Li²⁺ in a spherical cavity with a screening cloud: local-energy bounds

In atomic units, H = −½∇² − 3/r + 2 − (8/27)r² acts in the 3D continuum region r < 1.5, with ψ = 0 at r = 1.5. The terms after the first two are the potential of a uniform cloud of charge −2 that fills the ball. Bound E, the lowest level with ℓ = 0, from both sides. Levels are counted within that sector.

Bounds, including intermediate ones, are rounded outwards (lower ones down, upper ones up). Gaps and shortfalls come from the printed numbers.

The terms 2 − (8/27)r² are at least 4/3. Removing the wall at r = 1.5 lowers every level, to the Coulomb level n = 1, so E ≥ −3²/(2·1²) + 4/3 ≥ −3.167. The tangent 3/r ≤ (1/8)/r² + 18 turns the empty cavity's Bessel order 1/2 into 0. That function's first positive zero exceeds 2.404, so E ≥ 2.404²/4.5 − 18 + 4/3 ≥ −15.39.

Put r = 1.5x and write the radial function as f(x). On 0 < x < 1,
  Hf = [−2x f″ − 4f′ − (18 − 18x + 6x³)f]/(9x).
The boundary condition is f(1) = 0. If f > 0 inside, E lies between the extremes of the local energy e = Hf/f (Barta). For e to stay finite, f needs f′(0) = −(9/2)f(0) (the cusp) and f″(1) = −2f′(1).

For f = a₀ + a₁x + a₂x² + a₃x³ that means 9a₀ + 2a₁ = 0, a₀ + a₁ + a₂ + a₃ = 0 and a₁ + 3a₂ + 6a₃ = 0, so f = 2 − 9x + 11x² − 4x³ = (1 − x)(2 − 7x + 4x²). It has a zero between 0 and 1/2, since f(1/2) = −1/4, and gives no bound.

Degree 5 allows:
  f = (1 − x)(10 − 35x + 56x² − 42x³ + 12x⁴) = 10 − 45x + 91x² − 98x³ + 54x⁴ − 12x⁵,
  f′ = −45 + 182x − 294x² + 216x³ − 60x⁴,
  f″ = 182 − 588x + 648x² − 240x³,
  9x·Hf = −102x − 96x² + 1182x³ − 1746x⁴ + 642x⁵ + 372x⁶ − 324x⁷ + 72x⁸,
  e = (−34 − 66x + 328x² − 254x³ − 40x⁴ + 84x⁵ − 24x⁶)/(30 − 105x + 168x² − 126x³ + 36x⁴).
Expand both polynomials in x^j(1 − x)^(6 − j):
j | numerator | denominator | ratio
0 | −34 | 30 | −1.13
1 | −270 | 75 | −3.60
2 | −512 | 93 | −5.51
3 | −282 | 96 | −2.94
4 | −4 | 66 | −0.06
5 | 20 | 21 | 0.95
6 | −6 | 3 | −2.00
The denominators are positive, so f has no other zero and e is a weighted mean of the ratios. Rows 2 and 5, rounded outwards, prove −5.51 ≤ E ≤ 0.96. Subdivision sharpens that to −3.17 ≤ E ≤ −0.49, with e least near x = 0.39.

Degree 6 does better:
  f = (1 − x)(12 − 42x + 75x² − 77x³ + 43x⁴ − 10x⁵) = 12 − 54x + 117x² − 152x³ + 120x⁴ − 53x⁵ + 10x⁶,
  f′ = −54 + 234x − 456x² + 480x³ − 265x⁴ + 60x⁵,
  f″ = 234 − 912x + 1440x² − 1060x³ + 300x⁴,
  9x·Hf = −216x + 570x² − 30x³ − 1392x⁴ + 1572x⁵ − 222x⁶ − 540x⁷ + 318x⁸ − 60x⁹,
  e = (−72 + 118x + 108x² − 356x³ + 168x⁴ + 94x⁵ − 86x⁶ + 20x⁷)/(36 − 126x + 225x² − 231x³ + 129x⁴ − 30x⁵).
Expand both polynomials in x^j(1 − x)^(7 − j):
j | numerator | denominator | ratio
0 | −72 | 36 | −2.00
1 | −386 | 126 | −3.06
2 | −696 | 225 | −3.09
3 | −566 | 264 | −2.14
4 | −336 | 195 | −1.72
5 | −200 | 87 | −2.30
6 | −74 | 24 | −3.08
7 | −6 | 3 | −2.00
Rows 2 and 4, rounded outwards, prove −3.10 ≤ E ≤ −1.72. Subdivision sharpens that to −2.66 ≤ E ≤ −1.99, with e least near x = 0.30.

The next level in the sector is Δ ≈ 6.55 higher. Polynomials fitted to flatten e about a numerical solution's energy, checked exactly, give:
degree | lower | upper | gap/Δ | seconds
5 | −3.6 | −1.0 | 0.40 | 0.007
7 | −2.553 | −2.461 | 0.014 | 0.009
9 | −2.5145 | −2.5126 | 2.9e-4 | 0.01
11 | −2.513526 | −2.513510 | 2.4e-6 | 0.02
14 | −2.5135181118 | −2.5135181051 | 1.0e-9 | 0.03

At E ≈ −2.514 the eigenfunction's series begins 1 − 4.5x + 10.1x² − 15.2x³ + 17.0x⁴ − 15.0x⁵, and f/12 begins 1 − 4.5x + 9.75x² − 12.7x³ + 10x⁴ − 4.42x⁵. The printed f of degree 6 has ⟨r⟩ ≈ 0.4757, against 0.4729 for the eigenfunction (both uncertified). Its bounds are 0.10 Δ apart, while its mean energy is only 1.2e-4 Δ above E (from unrounded values). The comparison bounds fall short of the best upper bound by 0.10 Δ (free atom) and 2.0 Δ (inverse-square tangent).

The sector's lowest level of H + g/r is concave in g, with slope ⟨1/r⟩. Local-energy bounds put it above −2.2098 at g = 0.1, above −2.8258 at g = −0.1 and below −2.5135 at g = 0. The two chords give 3.037 ≤ ⟨1/r⟩ ≤ 3.123.